Local energies for Rydberg atoms with blockade on a graph of eight sites and ten bonds

The bonds ⟨ij⟩ are 1–2, 1–3, 2–4, 3–5, 3–6, 4–5, 4–6, 5–7, 6–8, 7–8. Each atom is 0 or 1 (excited, at energy δ), and bonded atoms are never both excited. Each allowed flip has amplitude −g. Enclose the lowest eigenvalue E₀ for
  (a) g = 3 on sites 1, 2, 7, 8 and 1 elsewhere; δ = 4 on sites 1, 2, 7, 8 and −1 elsewhere
  (b) g = 1; δ = −4 on sites 1, 2, 7, 8 and −1 elsewhere
  (c) g = 1; δ = 1

Bounds are rounded outwards (lower ones down, upper ones up). Percentages come from the rounded numbers as printed.

(a) No off-diagonal element is positive, so by Perron–Frobenius some ground state is nonnegative and has every symmetry. Up to the site permutations (1 7 2 8)(3 5 4 6) and (1 2)(3 4), the amplitudes (with their weights) are ψ₁ on 00000000 (1), ψ₂ on 10000000 (4), ψ₃ on 00100000 (4), ψ₄ on 10010000 (4), ψ₅ on 10001000 (8), ψ₆ on 10000010 (4), ψ₇ on 00110000 (2), ψ₈ on 10010010 (8), ψ₉ on 10001100 (4). The weight w counts the configurations that share an amplitude. H is symmetric for the squared norm Σ wψ², and ⟨H⟩ = Σ wψ(Hψ)/Σ wψ². On the amplitudes, H acts as
  (Hψ)₁ = −12ψ₂ − 4ψ₃
  (Hψ)₂ = −3ψ₁ + 4ψ₂ − ψ₄ − 2ψ₅ − 6ψ₆
  (Hψ)₃ = −ψ₁ − ψ₃ − 3ψ₄ − 6ψ₅ − ψ₇
  (Hψ)₄ = −ψ₂ − 3ψ₃ + 3ψ₄ − 6ψ₈
  (Hψ)₅ = −ψ₂ − 3ψ₃ + 3ψ₅ − 3ψ₈ − ψ₉
  (Hψ)₆ = −6ψ₂ + 8ψ₆ − 2ψ₈
  (Hψ)₇ = −2ψ₃ − 2ψ₇ − 6ψ₉
  (Hψ)₈ = −3ψ₄ − 3ψ₅ − ψ₆ + 7ψ₈
  (Hψ)₉ = −2ψ₅ − 3ψ₇ + 2ψ₉
The row sums are −16, −8, −12, −7, −5, 0, −10, 0, −3, so E₀ ≥ −16 (Gershgorin).

For any positive ψ, the lowest level is a weighted average of the entry-by-entry ratios Hψ/ψ, as the overlap of ψ with that nonnegative ground state shows. So the least ratio is a lower bound (Barta), while ⟨H⟩ is an upper bound. ψ = (6, 3, 4, 2, 2, 2, 3, 1, 2) gives Hψ = (−52, −24, −31, −15, −14, −4, −26, −7, −9), with ratios of about −8.67, −8, −7.75, −7.5, −7, −2, −8.67, −7, −4.5. The least gives E₀ ≥ −26/3 ≥ −8.6667, and ⟨H⟩ = (−312 − 288 − 496 − 120 − 224 − 32 − 156 − 56 − 72)/(36 + 36 + 64 + 16 + 32 + 16 + 18 + 8 + 16) = −878/121 ≤ −7.2561.

ψ = (18, 8, 11, 6, 5, 4, 8, 3, 4) gives Hψ = (−140, −62, −85, −41, −39, −22, −62, −16, −26), with ratios of about −7.78, −7.75, −7.73, −6.83, −7.8, −5.5, −7.75, −5.33, −6.5. The least gives E₀ ≥ −39/5 = −7.8, and ⟨H⟩ = (−2520 − 1984 − 3740 − 984 − 1560 − 352 − 992 − 384 − 416)/(324 + 256 + 484 + 144 + 200 + 64 + 128 + 72 + 64) = −3233/434 ≤ −7.4493.

Hence −7.8 ≤ E₀ ≤ −7.4493, a gap of 6.4% of the trial energy's depth below the best unsymmetrized configuration (at −2). Numerically (uncertified) E₀ ≈ −7.4926, so the lower bound has 88% of the slack.

(b) Now
  (Hψ)₁ = −4ψ₂ − 4ψ₃
  (Hψ)₂ = −ψ₁ − 4ψ₂ − ψ₄ − 2ψ₅ − 2ψ₆
  (Hψ)₃ = −ψ₁ − ψ₃ − ψ₄ − 2ψ₅ − ψ₇
  (Hψ)₄ = −ψ₂ − ψ₃ − 5ψ₄ − 2ψ₈
  (Hψ)₅ = −ψ₂ − ψ₃ − 5ψ₅ − ψ₈ − ψ₉
  (Hψ)₆ = −2ψ₂ − 8ψ₆ − 2ψ₈
  (Hψ)₇ = −2ψ₃ − 2ψ₇ − 2ψ₉
  (Hψ)₈ = −ψ₄ − ψ₅ − ψ₆ − 9ψ₈
  (Hψ)₉ = −2ψ₅ − ψ₇ − 6ψ₉
The row sums are −8, −10, −6, −9, −9, −12, −6, −12, −9, so E₀ ≥ −12.

ψ = (2, 3, 1, 3, 2, 6, 1, 6, 1) gives Hψ = (−16, −33, −11, −31, −21, −66, −6, −65, −11), with ratios of about −8, −11, −11, −10.33, −10.5, −11, −6, −10.83, −11. The least gives E₀ ≥ −11, and ⟨H⟩ = (−32 − 396 − 44 − 372 − 336 − 1584 − 12 − 3120 − 44)/(4 + 36 + 4 + 36 + 32 + 144 + 2 + 288 + 4) = −54/5 = −10.8.

ψ = (5, 8, 3, 7, 5, 16, 2, 15, 3) gives Hψ = (−44, −86, −27, −76, −54, −174, −16, −163, −30), with ratios of about −8.8, −10.75, −9, −10.86, −10.8, −10.875, −8, −10.87, −10. The least gives E₀ ≥ −87/8 = −10.875, and ⟨H⟩ = (−220 − 2752 − 324 − 2128 − 2160 − 11136 − 64 − 19560 − 360)/(25 + 256 + 36 + 196 + 200 + 1024 + 8 + 1800 + 36) ≤ −10.8081.

Hence −10.875 ≤ E₀ ≤ −10.8081, a gap of 3.7% of the trial energy's depth below the best unsymmetrized configuration (at −9). Numerically E₀ ≈ −10.8239, so the lower bound has 76% of the slack.

(c) Now
  (Hψ)₁ = −4ψ₂ − 4ψ₃
  (Hψ)₂ = −ψ₁ + ψ₂ − ψ₄ − 2ψ₅ − 2ψ₆
  (Hψ)₃ = −ψ₁ + ψ₃ − ψ₄ − 2ψ₅ − ψ₇
  (Hψ)₄ = −ψ₂ − ψ₃ + 2ψ₄ − 2ψ₈
  (Hψ)₅ = −ψ₂ − ψ₃ + 2ψ₅ − ψ₈ − ψ₉
  (Hψ)₆ = −2ψ₂ + 2ψ₆ − 2ψ₈
  (Hψ)₇ = −2ψ₃ + 2ψ₇ − 2ψ₉
  (Hψ)₈ = −ψ₄ − ψ₅ − ψ₆ + 3ψ₈
  (Hψ)₉ = −2ψ₅ − ψ₇ + 3ψ₉
The row sums are −8, −5, −4, −2, −2, −2, −2, 0, 0, so E₀ ≥ −8.

ψ = (4, 2, 2, 1, 1, 1, 1, 1, 1) gives Hψ = (−16, −7, −6, −4, −4, −4, −4, 0, 0), with ratios −4, −3.5, −3, −4, −4, −4, −4, 0, 0. The least gives E₀ ≥ −4, and ⟨H⟩ = (−64 − 56 − 48 − 16 − 32 − 16 − 8)/(16 + 16 + 16 + 4 + 8 + 4 + 2 + 8 + 4) = −40/13 ≤ −3.0769.

ψ = (20, 9, 8, 4, 4, 4, 4, 2, 2) gives Hψ = (−68, −31, −28, −13, −13, −14, −12, −6, −6), with ratios of about −3.4, −3.44, −3.5, −3.25, −3.25, −3.5, −3, −3, −3. The least gives E₀ ≥ −7/2 = −3.5, and ⟨H⟩ = (−1360 − 1116 − 896 − 208 − 416 − 224 − 96 − 96 − 48)/(400 + 324 + 256 + 64 + 128 + 64 + 32 + 32 + 16) = −1115/329 ≤ −3.3890.

Hence −3.5 ≤ E₀ ≤ −3.3890, a gap of 3.3% of the trial energy's depth below the best unsymmetrized configuration (at 0). Numerically E₀ ≈ −3.3923, so the lower bound has 97% of the slack.